Lowest level of a polyomino of 17 squares with attractive walls

· A · · · ·
· B C D · ·
· E F G H I
· J K L M ·
N O P Q · ·

In the union of these 17 unit squares, a particle has the energy ∫|∇ψ|² + ∮αψ², so that ∂ψ/∂n + αψ = 0 on the boundary. Here α = −2 on every wall. Bound the lowest eigenvalue λ, in the continuum. How does λ respond to a change of one wall?

Bounds are rounded outwards (lower ones down, upper ones up). Gaps come from the printed bounds.

A constant ψ gives λ ≤ (−2×22)/17 = −44/17. Along a straight run of squares, the energy per unit probability is at least the lowest level of an interval with the same length and end coefficients.

direction | runs | length | α at the ends | level ≥
along x | A | 1 | −2, −2 | −5.757
along x | BCD | 3 | −2, −2 | −4.039
along x | EFGHI | 5 | −2, −2 | −4.001
along x | JKLM, NOPQ | 4 | −2, −2 | −4.006
along y | ABEJO | 5 | −2, −2 | −4.001
along y | CFKP, DGLQ | 4 | −2, −2 | −4.006
along y | HM | 2 | −2, −2 | −4.266
along y | I, N | 1 | −2, −2 | −5.757

No square's two runs are cheaper than N's, so slicing gives λ ≥ −9.763.

From above, try a piecewise bilinear ψ with these corner values:

 ·  0  0  ·  ·  ·  ·
 ·  0  0  0  0  ·  ·
 ·  0  0  0  0  2 16
 ·  0  0  0  0  1 16
 0  0  0  0  0  1  ·
 0  0  0  0  0  ·  ·

Summed over A to Q, ∫|∇ψ|² = (0 + 0 + 0 + 0 + 0 + 0 + 0 + 16 + 1264 + 0 + 0 + 0 + 6 + 0 + 0 + 0 + 0)/6 = 643/3 and ∫ψ² = (0 + 0 + 0 + 0 + 0 + 0 + 0 + 28 + 3388 + 0 + 0 + 0 + 12 + 0 + 0 + 0 + 0)/36 = 857/9. The integral of ψ² is 447 where α = −2. So λ ≤ −6117/857 ≤ −7.137.

Hersch's method gives each shared edge its own number p, and adds p∫ψ² over that edge to the energy on one side and −p∫ψ² on the other, which changes nothing in total. Each square then separates into intervals with these Robin coefficients at their ends (α at walls), and λ is at least the lowest square's level. The table gives each interval's two coefficients and its ground state, with rounded constants and coordinates measured within the square, and adds up the exact levels, each rounded down.

square | x ends: ground state | y ends: ground state | level ≥
A | (−2, −2): cosh(2.40x − 1.2) | (2.3, −2): sinh(1.99y + 1.3) | −5.757 − 3.980 = −9.737
B | (−2, 2.3): sinh(1.99(1−x) + 1.3) | (2.3, −2.3): exp(2.3y) | −3.980 − 5.290 = −9.270
C | (−2.3, 1.8): cosh(2.31(1−x) + 1.0) | (2.4, −2): sinh(1.99y + 1.2) | −5.316 − 3.973 = −9.289
D | (−1.8, −2): cosh(2.32x − 1.0) | (0.4, −2): cosh(2.05y + 0.20) | −5.406 − 4.185 = −9.591
E | (−2, 1.9): cosh(2.00(1−x) + 1.8) | (−0.2, −2.3): cosh(2.35y − 0.085) | −4.008 − 5.524 = −9.532
F | (−1.9, 2.1): sinh(1.90(1−x) + 1.5) | (−0.4, −2.4): cosh(2.45y − 0.16) | −3.594 − 6.004 = −9.598
G | (−2.1, −3.1): cosh(3.16x − 0.80) | (1.7, −0.4): sin(0.655y + 0.37) | −9.964 + 0.428 = −9.536
H | (3.1, −2.3): sinh(2.29x + 0.95) | (1.9, −2): cosh(2.00y + 1.8) | −5.258 − 4.008 = −9.266
I | (2.3, −2): sinh(1.99x + 1.3) | (−2, −2): cosh(2.40y − 1.2) | −3.980 − 5.757 = −9.737
J | (−2, 2.4): sinh(1.99(1−x) + 1.2) | (−2.3, 0.2): cosh(2.34(1−y) + 0.086) | −3.973 − 5.460 = −9.433
K | (−2.4, 1.5): cosh(2.41(1−x) + 0.73) | (−1.9, 0.4): cosh(1.95(1−y) + 0.21) | −5.804 − 3.808 = −9.612
L | (−1.5, −2): cosh(2.24x − 0.81) | (−1.7, −1.7): cosh(2.15y − 1.1) | −5.026 − 4.618 = −9.644
M | (2, −2): exp(2x) | (−2, −1.9): cosh(2.36(1−y) − 1.1) | −4.000 − 5.570 = −9.570
N | (−2, 2.3): sinh(1.99(1−x) + 1.3) | (−2, −2): cosh(2.40y − 1.2) | −3.980 − 5.757 = −9.737
O | (−2.3, 2.3): exp(−2.3x) | (−2, 2.3): sinh(1.99(1−y) + 1.3) | −5.290 − 3.980 = −9.270
P | (−2.3, 1.9): cosh(2.30(1−x) + 1.2) | (−2, 1.9): cosh(2.00(1−y) + 1.8) | −5.311 − 4.008 = −9.319
Q | (−1.9, −2): cosh(2.36x − 1.1) | (−2, 1.7): cosh(2.01(1−y) + 1.2) | −5.570 − 4.024 = −9.594

Hence λ ≥ −9.737, set by A, I and N. Subdividing tightens this. Each row below uses the optimal p on its grid for the lower bound, and Rayleigh–Ritz with piecewise biquadratic functions for the upper one. Graded parts grow as 1:3:5:… from both ends.

parts per side | numbers p | functions | lower | upper | gap/(−upper) | time
1 | 23 | 91 | −9.730 | −9.620 | 1.1% | 9 ms
2 equal | 114 | 317 | −9.712 | −9.689 | 0.24% | 30 ms
4 graded | 500 | 1177 | −9.7052 | −9.7004 | 0.049% | 80 ms
8 graded | 2088 | 4529 | −9.70326 | −9.70234 | 0.0095% | 0.3 s
16 graded | 8528 | 17761 | −9.70273 | −9.70250 | 0.0024% | 1.1 s

With a single wall changed, the same two methods give these enclosures of λ, for seven of the 14 walls.

wall | α | lower | upper
bottom of I | −2 → 0 | −9.702 | −9.701
top of CD | −2 → 0 | −9.703 | −9.702
top of HI | −2 → 0 | −9.702 | −9.701
bottom of M | −2 → 0 | −9.702 | −9.701
right of Q | −2 → 0 | −9.703 | −9.702
top of A | −2 → 0 | −9.703 | −9.702
left of ABEJ | −2 → 0 | −9.703 | −9.702